Testing the largest local energy for a well with exponential walls

(a) A particle on the line has H = −d²/dx² + V with V = (1/2)e^(−2x) + (1/4)e^(2x) (ħ²/2m = 1). E₀ is its lowest energy. Put y = e^(−x) > 0, so that y′ = −y and V = y²/2 + 1/(4y²). Let φ > 0 have −φ′/φ = W, where W = −y − 1/2 + 3/(2y). Prove or refute the claim E₀ ≤ sup Hφ/φ.
(b) As in (a), with V = (1/2)e^(−2x) + (1/2)e^(2x) (which becomes y²/2 + 1/(2y²)) and W = −2y + 1 + 3/(2y).
(c) As in (a), with V = (1/2)e^(−2x) + 2e^(2x) (which becomes y²/2 + 2/y²) and W = 4/y − 3y/2.

Bounds are rounded outwards (lower ones down, upper ones up). Gaps and percentages come from the rounded numbers as printed.

(a) The local energy is U = Hφ/φ = V + W′ − W². Here
  W′ = y + 3/(2y) and W² = y² + y − 11/4 − 3/(2y) + 9/(4y²)
  U = −y²/2 + 11/4 + 3/y − 2/y²
  y²(13/4 − U) = y⁴/2 + y²/2 − 3y + 2 = (y − 1)²(y²/2 + y + 2) ≥ 0
so sup U ≤ 13/4 = 3.25. As W runs from −∞ to ∞, φ decays and its energy is an average of U, and the claim is true.

The other half of Barta's inequality, E₀ ≥ inf U, holds for any other W too, and needs no decay. With W = by + a/y, U = (1/2 − b²)y² − by − 2ab + a/y + (1/4 − a²)/y², and inf U is largest near a = 0.500 and b = −0.707. For W = 1/(2y) − 2y/3,
  W′ = 2y/3 + 1/(2y) and W² = 4y²/9 − 2/3 + 1/(4y²)
  U = y²/18 + 2y/3 + 2/3 + 1/(2y)
  y(U − 11/6) = y³/18 + 2y²/3 − 7y/6 + 1/2 = (y − 1)²(y/18 + 5/18) + (1/2)(y − 2/3)² ≥ 0
so E₀ ≥ 11/6 > 1.83.

Upper bound. Take ψ = χ = y² e^(−2y), so that ψ′/χ = 2y − 2. Averaging over the normalized χ², ⟨yⁿ⁺¹⟩/⟨yⁿ⟩ = (n + 4)/4, so ⟨1/y²⟩ = 8/3, ⟨y⟩ = 1 and ⟨y²⟩ = 5/4. Then
  kinetic = ⟨4y² − 8y + 4⟩ = 5 − 8 + 4 = 1
  potential = ⟨y²/2 + 1/(4y²)⟩ = 5/8 + 2/3 = 31/24
and E₀ ≤ 1 + 31/24 = 55/24 < 2.30.

So 1.83 ≤ E₀ ≤ 2.30, a gap of 34% of the zero-point energy (1.40). Numerically (uncertified) E₀ ≈ 2.112. On the same scale the lower bound misses it by 20%, and the upper bounds 3.25 and 2.30 by 81% and 13%.

(b) Here
  W′ = 2y + 3/(2y) and W² = 4y² − 4y − 5 + 3/y + 9/(4y²)
  U = −7y²/2 + 6y + 5 − 3/(2y) − 7/(4y²)
  y²(377/80 − U) = 7y⁴/2 − 6y³ − 23y²/80 + 3y/2 + 7/4 = (y − 5/4)²(7y²/2 + 11y/4 + 179/160) + 1/512 ≥ 0
so sup U ≤ 377/80 < 4.72. As W runs from −∞ to ∞, φ decays and its energy is an average of U, and the claim is true.

With W = by + a/y, U = (1/2 − b²)y² − by − 2ab + a/y + (1/2 − a²)/y², and inf U is largest near a = 0.707 and b = −0.707. For W = 7/(10y) − 7y/10,
  W′ = 7y/10 + 7/(10y) and W² = 49y²/100 − 49/50 + 49/(100y²)
  U = y²/100 + 7y/10 + 49/50 + 7/(10y) + 1/(100y²)
  y²(U − 12/5) = y⁴/100 + 7y³/10 − 71y²/50 + 7y/10 + 1/100 = (y − 1)²(y²/100 + 18y/25 + 1/100) ≥ 0
so E₀ ≥ 12/5 = 2.4.

Upper bound. Take ψ = χ = y^(5/2) e^(−2y), so that ψ′/χ = 2y − 5/2. Averaging over the normalized χ², ⟨yⁿ⁺¹⟩/⟨yⁿ⟩ = (n + 5)/4, so ⟨1/y²⟩ = 4/3, ⟨y⟩ = 5/4 and ⟨y²⟩ = 15/8. Then
  kinetic = ⟨4y² − 10y + 25/4⟩ = 15/2 − 25/2 + 25/4 = 5/4
  potential = ⟨y²/2 + 1/(2y²)⟩ = 15/16 + 2/3 = 77/48
and E₀ ≤ 5/4 + 77/48 = 137/48 < 2.86.

So 2.40 ≤ E₀ ≤ 2.86, a gap of 28% of the zero-point energy (1.63). Numerically (uncertified) E₀ ≈ 2.634. On the same scale the lower bound misses it by 14%, and the upper bounds 4.72 and 2.86 by 128% and 14%.

(c) Here
  W′ = 3y/2 + 4/y and W² = 9y²/4 − 12 + 16/y²
  U = −7y²/4 + 3y/2 + 12 + 4/y − 14/y²
  y²(211/30 − U) = 7y⁴/4 − 3y³/2 − 149y²/30 − 4y + 14 = (y − 5/3)²(7y²/4 + 13y/3 + 157/60) + 2(y − 11/6)² + y/54 + 1/108 ≥ 0
so sup U ≤ 211/30 < 7.04. As W runs from −∞ to ∞, φ decays and its energy is an average of U, and the claim is true.

With W = by + a/y, U = (1/2 − b²)y² − by − 2ab + a/y + (2 − a²)/y², and inf U is largest near a = 1.41 and b = −0.707. For W = 7/(5y) − 7y/10,
  W′ = 7y/10 + 7/(5y) and W² = 49y²/100 − 49/25 + 49/(25y²)
  U = y²/100 + 7y/10 + 49/25 + 7/(5y) + 1/(25y²)
  y²(U − 79/20) = y⁴/100 + 7y³/10 − 199y²/100 + 7y/5 + 1/25 = y(y − 7/5)²(y/100 + 91/125) + (18/625)(y − 7/15)² + 527/15625 ≥ 0
so E₀ ≥ 79/20 = 3.95.

Upper bound. Take ψ = χ = y³ e^(−2y), so that ψ′/χ = 2y − 3. Averaging over the normalized χ², ⟨yⁿ⁺¹⟩/⟨yⁿ⟩ = (n + 6)/4, so ⟨1/y²⟩ = 4/5, ⟨y⟩ = 3/2 and ⟨y²⟩ = 21/8. Then
  kinetic = ⟨4y² − 12y + 9⟩ = 21/2 − 18 + 9 = 3/2
  potential = ⟨y²/2 + 2/y²⟩ = 21/16 + 8/5 = 233/80
and E₀ ≤ 3/2 + 233/80 = 353/80 < 4.42.

So 3.95 ≤ E₀ ≤ 4.42, a gap of 21% of the zero-point energy (2.23). Numerically (uncertified) E₀ ≈ 4.227. On the same scale the lower bound misses it by 12%, and the upper bounds 7.04 and 4.42 by 126% and 8.7%.